A ring of 14 squares around 1/2 of a flux quantum

· · A · ·
B C D E F
G ○ ○ H ·
I J ○ K ·
· L M N ·

A flux f = 1/2 threads the hole ○, and the lettered unit squares are field-free, with Neumann walls. Bound the lowest eigenvalue λ₁ of the continuum magnetic Laplacian.

Bounds, including those on the difference between two levels, are rounded outwards (lower ones down, upper ones up). Gaps and that difference come from the printed bounds.

For an upper bound, let ψ have constant modulus, and let its phase change only across the strips from the hole to the outside: C, G, H, K and M of length 1; AD, IJ and JL of length 2. They cross at right angles in J, and add like resistors, to Σ1/length = 13/2, so λ₁ ≤ π²/(14×13/2) ≤ 0.109.

From below, split ψ into its means on the squares and a remainder, which costs at least π². That gives 1/λ₁ ≤ 1/a + 1/π², where a is the lowest level of the squares' graph Laplacian, with the phase π on LM. Less 0.0501, that matrix has these Gaussian pivots:

square | neighbours | diagonal | pivot
A | D | 0.9499 | 0.950
B | C G | 1.9499 | 1.950
C | B D | 1.9499 | 1.437
D | A C E | 2.9499 | 1.201
E | D F H | 2.9499 | 2.117
F | E | 0.9499 | 0.478
G | B I | 1.9499 | 1.065
H | E K | 1.9499 | 0.938
I | G J | 1.9499 | 0.938
J | I L | 1.9499 | 0.884
K | H N | 1.9499 | 0.700
L | J M | 1.9499 | 0.656
M | L N | 1.9499 | 0.425
N | K M | 1.9499 | 0.0011

All 14 are positive, so a > 0.0501 and λ₁ ≥ 0.0498. On Crouzeix–Raviart triangles of diameter h:

h | edges | Liu's bound | linear Ritz | gap/Ritz | time
1 | 98 | 0.0591 | 0.0781 | 24% | 10 ms
1/2 | 364 | 0.0633 | 0.0709 | 11% | 20 ms
1/4 | 1400 | 0.0652 | 0.0683 | 4.5% | 50 ms
1/8 | 5488 | 0.0661 | 0.0674 | 1.9% | 0.2 s

Given Liu's bound on a higher level, Lehmann–Goerisch with quartic elements encloses two.

f | graph bound | given | λ₁ | λ₂ | strips' bound
1/16 | 0.000916 | λ₃ ≥ 0.349 | 0.001176 to 0.001177 | 0.2357 to 0.2358 | π²/5824 ≤ 0.00170
1/8 | 0.00365 | λ₃ ≥ 0.374 | 0.004699 to 0.004700 | 0.2140 to 0.2141 | π²/1456 ≤ 0.00678
1/4 | 0.0144 | λ₃ ≥ 0.44 | 0.01871 to 0.01872 | 0.1634 to 0.1635 | π²/364 ≤ 0.0272
3/8 | 0.0320 | λ₃ ≥ 0.51 | 0.04165 to 0.04166 | 0.1162 to 0.1163 | 9π²/1456 ≤ 0.0611
7/16 | 0.0427 | λ₃ ≥ 0.539 | 0.05587 to 0.05588 | 0.09585 to 0.09586 | 7π²/832 ≤ 0.0831
1/2 | 0.0498 | λ₃ ≥ 0.552 | 0.06669 to 0.06670 | 0.08295 to 0.08297 | π²/91 ≤ 0.109

At f = 1/2 they avoid crossing by 0.0162 to 0.0163, and the lower quartic state has these probabilities, in percent and uncertified:

   ·    · 14.1    ·    ·
 7.5 10.4 12.9 13.4 14.6
 4.3    ○    ○ 10.4    ·
 1.7  0.4    ○  6.1    ·
   · <0.1  1.0  3.2    ·